Weighted clusters for a compass-type model on a partly bond-decorated Shastry–Sutherland lattice, K = (1, 0.5, 0.2)

Spins 1/2 with Pauli matrices σ = (X, Y, Z) sit on the infinite Shastry–Sutherland lattice with an extra site on each bond of one kind. Its 2D cell has twelve sites (A1 to A4, B1 to B8), and B3(0,−1) is B3 shifted by (0,−1) cells. Each cell's 18 bonds form three symmetry classes:
class 1, K₁ = 1: x-bonds A1–B2, A2–B1, A3–B3(0,−1), A4–B7; y-bonds A1–B5, A2–B4, A3–B6, A4–B8 (making three-site paths)
class 2, K₂ = 0.5: z-bonds A1–B6(1,0), A1–B7(0,−1), A2–B3, A2–B8(−1,0), A3–B1, A3–B5, A4–B2, A4–B4 (making three-site paths)
class 3, K₃ = 0.2: z-bonds A1–A2, A3–A4(−1,−1) (original bonds, making dimers)
H = Σ K σᵞᵢσᵞⱼ counts each bond once. Here γ is the bond's own axis. Bound the ground-state energy per site, e.

Bounds are rounded outwards (lower ones down, upper ones up). Gaps and percentages come from the printed numbers.

Let k₁, k₂, k₃ be the means of ⟨σᵞσᵞ⟩ over each class. Then e = (2/3)k₁ + (1/3)k₂ + (1/30)k₃. A symmetry that permutes the bonds' axes permutes X, Y and Z with them, by a rotation that includes time reversal if the permutation is odd. A site's half of its bonds splits by axis into anticommuting sums, with norms (0.5, 0.5, 0.6) at A1 and (0.5, 0.25) at B1. Their squares add, so e ≥ −(1/3)√(0.5² + 0.5² + 0.6²) − (2/3)√(0.5² + 0.25²) ≥ −0.6818.

Any state bounds e from above. These repeat a unit along the given cell vectors, perhaps with commuting or disjoint gates on top, so that interval arithmetic can evaluate them on the infinite lattice.
optimized unit | repeated by | e ≤
twelve unentangled spins | (1,0) (0,1) | −0.4714
twelve spins with 18 commuting gates exp(−iθSᶻSᶻ), one a bond, in local axes | (1,0) (0,1) | −0.5483
one 12-site cluster | (1,0) (0,1) | −0.5539
one 12-site cluster joined by three 4-site gates | (1,0) (0,1) | −0.5554

For Anderson's cluster bound, spread one cell's total couplings, 8 for k₁, 4 for k₂ and 0.4 for k₃, over the matching terms in a cluster, to make an operator W. Averaged over its symmetry copies, ⟨W⟩ = 12e in the ground state, so e ≥ λ/12 for its lowest eigenvalue λ. The weights can be tuned, and other terms added with weights that cancel over equivalent places, since neither changes that average. These are four of 34 clusters tried with tuned weights, each the best trade-off of bound and simplicity in its size range, except III, picked as a weaker contrast:
I, a class-3 bond with four of its eight neighbours: A1, A2, B1, B2, B5, B6(1,0)
II, A1 with its five neighbours and two further sites: A1, A2, B2, B5, B6(1,0), B7(0,−1), A3(1,0), A4(0,−1)
III, a class-3 bond with four of its eight neighbours and four further sites: A1, A2, B3, B6(1,0), B7(0,−1), B8(−1,0), A3(1,0), A3(0,1), A4(−1,0), A4(0,−1)
IV, A1 with its five neighbours and five further sites: A1, A2, B2, B5, B6(1,0), B7(0,−1), A3(1,0), A4(0,−1), B8(0,−1), B3(1,−1), A2(1,−1)

The table has certified lower bounds on e, with the number of free weights in brackets. The gap is from a row's best bound to the best trial state's energy, relative to that energy's magnitude, 0.5554.
cluster | sites | bonds by class | equal weights | tuned weights | added pair terms | added four-site terms | gap | seconds
I | 6 | 3+1+1 | −0.6821 | −0.5940 (2) | −0.5940 (15) | −0.5940 (39) | 6.9% | 0.2
II | 8 | 4+2+2 | −0.6443 | −0.5778 (2) | −0.5778 (8) | not run | 4.0% | 0.2
III | 10 | 4+4+3 | −0.7614 | −0.7530 (1) | −0.7530 (2) | not run | 36% | 0.3
IV | 11 | 6+4+2 | −0.6386 | −0.5774 (4) | −0.5769 (28) | not run | 3.9% | 6
On IV, tuned weights close 74% of the gap from −0.6386 and added pair terms 0.60%. The 8 sites of II beat the 10 of III by 0.1752.

Number the sites of II from 1 to 8. Each row's terms share its weight evenly.
for | terms | equal weight | mean in a ground state of that W | tuned weight
k₁ | 1–3, 1–4 | 4 | −0.584 | 7.2
k₁ | 5–7, 6–8 | 4 | −0.887 | 0.8
k₂ | 1–5, 1–6 | 4 | −0.441 | 4
k₃ | 1–2 | 0.2 | −0.128 | 0.4
k₃ | 7–8 | 0.2 | −0.304 | 0
Equal weights let k₁ be −0.887 on 5–7 but −0.584 on the equivalent 1–3. Tuning gives these two terms the weights 0.40 and 3.6, and both means become −0.563 in a mixture of the tuned W's lowest states. With these rounded weights, interval Cholesky factorization proves W ≥ −6.9342, so e ≥ −0.5779. The table's −0.5778 comes from a separate certificate, with the weights tuned to seven decimals.

The best lower bound is the table's entry for IV with added pair terms, whose certificate isn't printed. So −0.5769 ≤ e ≤ −0.5554, which is 0.0840 to 0.1055 below the unentangled state's −0.4714. Diagonalizing 12 sites with periods (1,0) (0,1) gives an uncertified −0.5609.
uncertified mean | optimum of cluster IV | best trial state | difference × coefficient in e
k₁ | −0.5589 | −0.5333 | 0.0171
k₂ | −0.5625 | −0.5573 | 0.0017
k₃ | −0.5011 | −0.4261 | 0.0025
The last column adds up to 0.0213, which differs from cluster IV's gap of 0.0215 owing to rounding.

Retuning cluster IV, without added terms, at other values of K₂ gives these bounds, beside its uncertified means:
K₂ | e ≥ | k₁ | k₂ | k₃
−0.1 | −0.4794 | −0.70 | 0.15 | −0.17
0.1 | −0.4794 | −0.70 | −0.15 | −0.17
0.3 | −0.5146 | −0.64 | −0.37 | −0.33
0.7 | −0.6619 | −0.47 | −0.70 | −0.61
0.9 | −0.7615 | −0.39 | −0.79 | −0.71
1.3 | −0.9881 | −0.28 | −0.89 | −0.85
Used as a trial state at another K₂, the original ground state has energy e + ((2/3)k₂)(K₂ − 0.5), which can't be below that row's bound. Since e ≤ −0.5554, K₂ = 0.9 gives k₂ ≥ (−0.7615 + 0.5554)/(4/15) ≥ −0.773 and K₂ = 0.3 gives k₂ ≤ (−0.5146 + 0.5554)/(−2/15) ≤ −0.306.